13 + 3 unequal charges on the sphere S² with the Coulomb repulsion 1/r

16 classical particles lie on the unit sphere in ℝ³: 13 of kind A with charge q = 1 and 3 of kind B with charge q = 2. A pair at chord distance r has the energy qq′ times 1/r. Enclose the lowest total energy E₀.

Bounds are rounded outwards (lower ones down, upper ones up). Unless stated otherwise, gaps come from the printed bounds, and shares of the gap are rounded so that they add up.

With t = x·y = 1 − r²/2, two unit charges have f(t) = 1/(2 − 2t)^(1/2). The zonal polynomials of S² are P₁ = t, P₂ = (3t² − 1)/2, P₃ = (5t³ − 3t)/2, P₄ = (35t⁴ − 30t² + 3)/8, … By the addition theorem, Σ_ij z_i z_j P_k(t_ij) ≥ 0 for any weights z.

First take z = q. Then any h = Σ c_k P_k ≤ f with c₁, c₂, … ≥ 0 gives E₀ ≥ [361c₀ − 25h(1)]/2, as Σq = 19 and Σq² = 25. That is the Delsarte–Yudin problem for M = 361/25 ≈ 14.44 equal particles. If their low multipoles vanished, a particle's partners would have Σ t^j = M⟨t^j⟩ − 1, with the uniform average ⟨t^j⟩, that is −1, 3.8133, −1, 1.888, −1, 1.0629, … The best h of degree m touches f at the nodes t of their Gauss or Radau rule, with weights w, and proves 12.5 Σ w f. The table uses the unrounded t and w.
m | t (w) | f(t) | lower bound
1 | −0.074 (13.44) | 0.6822 | 114.6
2 | −1 (3.29), 0.226 (10.15) | 0.5000, 0.8038 | 122.52
3 | −0.624 (6.45), 0.432 (6.99) | 0.5549, 0.9383 | 126.73
4 | −1 (1.36), −0.393 (6.42), 0.509 (5.66) | 0.5000, 0.5991, 1.009 | 127.968
5 | −0.846 (2.82), −0.243 (5.53), 0.537 (5.08) | 0.5205, 0.6343, 1.039 | 128.288

A single h touches f at the same t for all pairs, whatever their charges. Instead give pairs of the kinds a and b their own h_ab = c_ab + Σ G_k[a, b] P_k ≤ f. If the matrices G_k are positive semidefinite, each multipole term T_k = ½ Σ_ij q_i q_j G_k[a_i, a_j] P_k(t_ij) is nonnegative, and E is a constant plus Σ_pairs qq′(f − h_ab) + Σ T_k. A certificate of degree 4, checked in interval arithmetic, is
h_AA = 0.84709 + 0.578 P₁ + 0.3481 P₂ + 0.1794 P₃ + 0.0622 P₄
h_AB = 0.83409 + 0.532 P₁ + 0.2897 P₂ + 0.1259 P₃ + 0.0341 P₄
h_BB = 0.81882 + 0.4898 P₁ + 0.2411 P₂ + 0.0889 P₃ + 0.0187 P₄
The G_k pass an exact positivity test, with determinants 8.0×10⁻⁵, 8.2×10⁻⁷, 9.8×10⁻⁵, 3.3×10⁻⁷. The constant is qq′c_ab for each pair, less ½q² Σ_k G_k[a, a] for each particle:
E₀ ≥ 78 × 0.84709 + 78 × 0.83409 + 12 × 0.81882 − 6.5 × 1.1677 − 6 × 0.8385 = 128.33683.

Semidefinite programs give the best certificates. The middle columns are the dual optimum's nearest shell with at least 0.05 partners, as t (partners), and are uncertified.
degree | A around A | A around B | B around B | lower bound | seconds
1 | −0.039 (12) | −0.097 (13) | −0.158 (2) | 114.6 | 0.06
2 | 0.276 (9.37) | 0.192 (9.03) | 0.099 (2) | 122.65 | 0.1
4 | 0.587 (4.84) | 0.446 (5.81) | 0.283 (1.01) | 128.348 | 0.2
5 | 0.636 (3.85) | 0.462 (6.12) | 0.262 (0.58) | 128.827 | 0.2
6 | 0.632 (3.69) | 0.489 (6.08) | 0.302 (0.1) | 128.8964 | 0.3
10 | 0.631 (3.66) | 0.494 (6.09) | −0.389 (2) | 128.9078 | 0.4
18 | 0.632 (3.64) | 0.493 (6.09) | −0.39 (2) | 128.9087 | 0.9

The best of 800 numerical descents (point group C3v) has its nearest pairs in these ranges (up to four in a row).
pairs | t (partners) | energy of all such pairs
A around A | 0.68 to 0.6 (3.69), 0.03 (0.92), −0.08 to −0.17 (3.23), −0.29 (0.46) | 61.04113
A around B | 0.51 to 0.48 (6), −0.18 to −0.22 (3), −0.3 (1), −0.84 (2) | 60.64012
B around B | −0.37 (2) | 7.26011
So 128.9087 ≤ E₀ ≤ 128.9414. Relative to the correlation energy (the 39.06 saved over random positions), the gap is 1.7% with a single h of degree 5, and with matrices 37% at degree 1, 16% at 2, 1.5% at 4, 0.29% at 5, 0.12% at 6, 0.086% at 10 and 0.084% at 18.

From unrounded values, the last gap comes from f − h on AA pairs (45%), T₇ (12%), f − h on AB pairs (11%), T₄ (9%) and other terms, each no larger (23% in all). In the degree-18 certificate, the top eigenvectors of G₁, G₂, …, times the charges, weight a B 1.79, 1.58, 1.29, 0.91, 0.38, −0.57 times as much as an A, against the charge ratio 2.